Temple and Schur bounds for Cu₄ as a cubane

All 4 sites are Cu²⁺ (s = 1/2). H = Σ J Sᵢ·Sⱼ over 6 bonds (model values, cm⁻¹):
J = 120 on 3–4
J = 110 on 2–4
J = 100 on 2–3
J = 40 on 1–2, 1–3, 1–4
Bound E(S), the lowest energy of total spin S, and find the ground state's spin.

Bounds are rounded outwards (lower ones down, upper ones up), and the terms of Schur's sum are rounded up. Errors and differences come from the printed numbers.

With S(…) summing spins, H is H₀ = 100 S₂·S₃ + 110 S(2,3)·S₄ + 40 S₁·S(2,3,4) plus V = 10 S₃·S₄. If S(2,3) and S(2,3,4) have spins a and b, H₀ has Kambe's levels ε = −5 a(a+1) + 35 b(b+1) + 20 S(S+1) − 131.25. Also 10 S₃·S₄ ≥ −10×(1/2)×(1/2 + 1) = −7.5.

By Weyl, a sector's nth level is at least its nth ε − 7.5; ρ is this bound for n = 2. Its first Kambe state has ⟨H⟩ = η ≥ E, where each bond of V adds J × projection factors × the dot product of the groups it joins. V's squared elements w to other states follow from 6j symbols, and only nonzero ones are listed. Temple gives E ≥ η − Σw/(ρ − η) if η < ρ. The Schur complement gives E ≥ L if L < ρ and Σ w/(ε − 7.5 − L) ≤ η − L.

S = 1, 3 multiplets: (a, b) = (1, 1/2) at ε = −75, (0, 1/2) at −65, (1, 3/2) at 30.
  η = −75 + 10×(1/2)×(−1) = −80, and ρ = −72.5.
  To (0, 1/2) at −65: w = 10²×3/16 = 18.75
  Temple: E ≥ −80 − 18.75/7.5 ≥ −82.50.
  Schur: L = −81.98 works, as 18.75/9.48 ≤ 1.978 ≤ 1.98.

S = 0, 2 multiplets: (a, b) = (1, 1/2) at ε = −115, (0, 1/2) at −105.
  η = −115 + 10×(1/2)×(−1) = −120, and ρ = −112.5.
  To (0, 1/2) at −105: w = 10²×3/16 = 18.75
  Temple: E ≥ −120 − 18.75/7.5 ≥ −122.50.
  Schur: L = −121.98 works, as 18.75/9.48 ≤ 1.978 ≤ 1.98.

Diagonalization certifies −81.16026 ≤ E(1) ≤ −81.16025. Errors from that upper end, relative to η − E ≈ −80 + 81.16025 = 1.16025, with Schur and Ritz keeping the lowest Kambe states exactly:
  Weyl: ≥ −82.5 (115%)
  Temple: ≥ −82.50 (115%)
  1 state: ≥ −81.98 (71%), ≤ −80 (100%)
  2 states: ≥ −81.16026 (<0.01%), ≤ −81.16025 (<0.01%)
Second-order perturbation theory, −80 − 18.75/10 ≈ −81.88, is too low by 62% of η − E.

For other spins Weyl gives E(2) ≥ 102.5 from (1, 3/2). So S = 0 is lowest, by between −81.16026 + 120 = 38.83974 and −81.16025 + 121.98 = 40.81975 cm⁻¹.